Moment hierarchy for the spin-1/2 Heisenberg model on a bond-depleted body-centred cubic lattice, J = (1, 1, 0.3, 0.4)

Spins 1/2 sit on an infinite body-centred cubic lattice with 1/3 of its bonds removed. Its 3D cell has six sites (A1, A2, B1 to B4), and B2(0,−1,−1) is B2 shifted by (0,−1,−1) cells. Each cell's 16 bonds form four symmetry classes:
class 1, J₁ = 1: A1–B1, A1–B4, A2–B2, A2–B3 (making three-site paths)
class 2, J₂ = 1: B1–B2(0,−1,−1), B3–B4(−1,1,−1) (making dimers)
class 3, J₃ = 0.3: B1–B2(0,0,−1), B3–B4(−1,0,−1) (making dimers)
class 4, J₄ = 0.4: A1–B2, A1–B2(1,0,0), A1–B3, A1–B3(1,0,0), A2–B1, A2–B1(−1,0,0), A2–B4, A2–B4(−1,0,0) (making one-dimensional strands)
H = Σ J Sᵢ·Sⱼ counts each bond once, with ħ = 1. Bound the ground-state energy per site, e.

Bounds and proved ranges are rounded outwards (lower ends down, upper ends up), and a tiny safety margin can shift even round values. Gaps and percentages come from the printed numbers.

Let c₁, c₂, c₃, c₄ be the means of ⟨S·S⟩ over each class. Then e = (2/3)c₁ + (1/3)c₂ + 0.1 c₃ + (8/15)c₄. Squares give a first bound. Their four-spin terms cancel by S×S = iS, and an unbonded pair is given its extreme S·S.
Let S be A1's spin, and L₁ the sum over B1, B4 and L₄ the sum over B2, B2(1,0,0), B3, B3(1,0,0). For U = −2.44 S − 0.5 L₁ − 0.16 L₄ + iS×(L₁ + 0.32 L₄) and V = 1.22 + S·(L₁ + 0.32 L₄),
  0 ≤ U†·U + V² = 5.9536 + 7.76 S·L₁ + 2.9184 S·L₄ + L₁² + 0.64 L₁·L₄ + 0.1024 L₄².
On average S·L₁ = 2c₁, S·L₄ = 4c₄, L₁² ≤ 2, L₁·L₄ ≤ 2 and L₄² ≤ 6, so 15.52 c₁ + 11.6736 c₄ ≥ −9.848.
Let S be B1's spin, and L₁ the spin of A1, L₂ the spin of B2(0,−1,−1), L₃ the spin of B2(0,0,−1) and L₄ the sum over A2, A2(1,0,0). For U = −2.27 S − 0.48 L₁ − 0.5 L₂ − 0.12 L₃ − 0.17 L₄ + iS×(0.96 L₁ + L₂ + 0.25 L₃ + 0.34 L₄) and V = 1.14 + S·(0.96 L₁ + L₂ + 0.25 L₃ + 0.34 L₄),
  0 ≤ U†·U + V² = 5.164275 + 6.8832 S·L₁ + 7.09 S·L₂ + 2.1273 S·L₃ + 2.8594 S·L₄ + 0.9216 L₁² + 1.92 L₁·L₂ + 0.4752 L₁·L₃ + 0.6528 L₁·L₄ + L₂² + 0.495 L₂·L₃ + 0.68 L₂·L₄ + 0.061275 L₃² + 0.1683 L₃·L₄ + 0.1156 L₄².
On average S·L₁ = c₁, S·L₂ = c₂, S·L₃ = c₃, S·L₄ = 2c₄, L₁² = 0.75, L₁·L₂ ≤ 0.25, L₁·L₃ ≤ 0.25, L₁·L₄ ≤ 0.5, L₂² = 0.75, L₂·L₃ ≤ 0.25, L₂·L₄ ≤ 0.5, L₃² = 0.75, L₃·L₄ ≤ 0.5 and L₄² ≤ 2, so 6.8832 c₁ + 7.09 c₂ + 2.1273 c₃ + 5.7188 c₄ ≥ −1336917/160000.
Multiplying by 0.0221 and 0.04701 and adding gives e ≥ −0.61045 + R, with the remainder R = 0.0001 c₁ + 0.00004 c₂ − 0.000005 c₃ + 0.00651 c₄ (rounded away from zero). Since c₁ ≥ −3/4, c₂ ≥ −3/4, c₃ ≤ 1/4 and c₄ ≥ −3/4, R ≥ −0.00499. So e ≥ −0.6155.

Any state bounds e from above. These repeat a unit along the given cell vectors, perhaps with commuting or disjoint gates on top, so that interval arithmetic can evaluate them on the infinite lattice.
optimized unit | repeated by | e ≤
twelve unentangled spins | (1,0,2) (1,0,0) (0,1,0) | −0.4083
twelve spins with 32 commuting gates exp(−iθSᶻSᶻ), one a bond, in local axes | (1,0,2) (1,0,0) (0,1,0) | −0.5201
two 12-site clusters | (1,1,0) (1,−1,0) (0,0,2) | −0.5031
one 12-site cluster joined by two 4-site and one 2-site gate | (1,0,2) (1,0,0) (0,1,0) | −0.5210

The matrix ⟨P†Q⟩ over any list of operators is positive semidefinite in every state. A ground state averaged over symmetries keeps its energy, so entries can be equated under translations and 8 point operations, and many vanish or coincide by spin symmetries and time reversal. Optimizing over the remaining entries, or moments, is a semidefinite program, whose dual certificate is verified in interval arithmetic. Lists are centred on A1 and B1, with 1 included, and reach is the sum of an operator's sites' distances from the centre, in bonds. For example, with A1, B1, B2 as sites 0 to 2, the matrix's real part, summed over components, includes
P \ Q | S₀ | S₁ | S₂ | iS₀×S₁ | iS₀×S₂
S₀ | 3/4 | c₁ | c₄ | −c₁ | −c₄
S₁ | c₁ | 3/4 | ⟨S₁·S₂⟩ | c₁ | 0
S₂ | c₄ | ⟨S₁·S₂⟩ | 3/4 | 0 | c₄
iS₀×S₁ | −c₁ | c₁ | 0 | 3/8 − (1/2)c₁ | (1/2)⟨S₁·S₂⟩
iS₀×S₂ | −c₄ | 0 | c₄ | (1/2)⟨S₁·S₂⟩ | 3/8 − (1/2)c₄

rung | operators added (how many at each centre) | moments | e ≥ | relative gap to −0.5210 | uncertified c₁, c₂, c₃, c₄ | seconds
1 | Sᵢ to reach 1 (7+6) | 16 | −1.2251 | 135% | −0.75, −0.75, −0.75, −0.75 | <0.1
2 | Sᵢ to reach 2 (23+23) | 87 | −1.2251 | 135% | −0.75, −0.75, −0.75, −0.75 | <0.1
3 | Sᵢ·Sⱼ on bonds to reach 1 (6+5) | 87 | −0.7980 | 53% | −0.50, −0.55, −0.42, −0.46 | <0.1
4 | Sᵢ×Sⱼ on bonds to reach 3 (30+28) | 397 | −0.5818 | 12% | −0.41, −0.44, −0.24, −0.26 | 0.1
5 | rank-2 SᵢSⱼ on bonds to reach 1 (6+5) | 397 | −0.5818 | 12% | −0.41, −0.44, −0.24, −0.26 | 0.1
6 | products of spins two steps apart to reach 2 (93+81) | 1328 | −0.5671 | 8.8% | −0.41, −0.44, −0.20, −0.23 | 0.8
7 | three-spin products to reach 2 (60+40) | 1328 | −0.5646 | 8.4% | −0.41, −0.44, −0.20, −0.24 | 1
8 | Sᵢ·Sⱼ on bonds to reach 3 (30+28); rank-2 SᵢSⱼ on bonds to reach 3 (30+28); three-spin products to reach 4 (212+160) | 3293 | −0.5592 | 7.3% | −0.40, −0.43, −0.20, −0.24 | 9
Rank 2 is the symmetric traceless part of the tensor product, and pairs two steps apart get all three products. Three-spin products live on connected triples, as Sᵢ(Sⱼ·Sₖ) and Sᵢ·(Sⱼ×Sₖ). The levels of a two-arm star require c₁ + c₂ ≥ −1, but rungs 1, 2 and 3 have −1.50, −1.50 and −1.05. Rung 4 has −0.85.

Starting from rung 7's −0.5646, each group of operators is either dropped or extended by one shell, and the extensions' gains were used to choose rung 8:
operators | e ≥ if dropped | next reach (how many) | moments | e ≥ if extended
Sᵢ | −0.5770 | 3 (69+65) | 2269 | −0.5597
Sᵢ·Sⱼ on bonds | −0.5646 | 3 (30+28) | 1706 | −0.5642
Sᵢ×Sⱼ on bonds | −0.5769 | not run | – | –
rank-2 SᵢSⱼ on bonds | −0.5646 | 3 (30+28) | 1706 | −0.5646
products of spins two steps apart | −0.5744 | not run | – | –
three-spin products | −0.5671 | 3 (156+132) | 1706 | −0.5598
Adding Sᵢ·Sⱼ on bonds gained 0.4271 at first, but none of that is lost by dropping them now.

Rung 8 raises the −0.6155 worked out above to −0.5592, with a separate certificate that isn't printed. So −0.5592 ≤ e ≤ −0.5210, which is 0.1127 to 0.1509 below the unentangled state's −0.4083. Quantum Monte Carlo on 1296 sites at temperature 1/40 gives an uncertified −0.5358 ± 0.0001, 61% of the way from the lower bound to the upper. Minimizing and maximizing a mean under rung 7 and e ≤ −0.5210 bounds it too.
symmetry-averaged mean | rung 8, uncertified | best trial state | proved range
c₁ | −0.404 | −0.391 | −0.491 to −0.258
c₂ | −0.427 | −0.409 | −0.595 to −0.209
c₃ | −0.205 | −0.165 | not run
c₄ | −0.238 | −0.203 | −0.335 to −0.078
S·S on A1–A2 (2 steps) | 0.208 | not run | ≥ 0.026
S·S on A1–B2(0,0,−1) (2 steps) | 0.171 | not run | ≥ −0.263
S·S on A1–B1(0,1,0) (3 steps) | −0.166 | not run | ≥ −0.404
S·S on A1–A1(0,0,1) (3 steps) | −0.180 | not run | not run
S·S on A1–A2(0,1,0) (4 steps) | 0.231 | not run | not run

At other values of the spin S, rung 7 and a state with commuting gates, its repeating unit and angles chosen afresh for each row, give these bounds, beside the rung's uncertified means, all divided by S²:
S | e/S² ≥ | e/S² ≤ | relative gap | c₁ | c₂ | c₃ | c₄ | S·S on A1–A2
1 | −1.9171 | −1.8386 | 4.3% | −1.28 | −1.32 | −0.93 | −1.00 | 0.92
3/2 | −1.8155 | −1.7666 | 2.8% | −1.18 | −1.20 | −0.96 | −1.00 | 0.95
2 | −1.7674 | −1.7320 | 2.0% | −1.13 | −1.14 | −0.97 | −1.00 | 0.96
5/2 | −1.7393 | −1.7116 | 1.6% | −1.10 | −1.11 | −0.98 | −1.00 | 0.97
3 | −1.7210 | −1.6982 | 1.3% | −1.08 | −1.09 | −0.99 | −1.00 | 0.98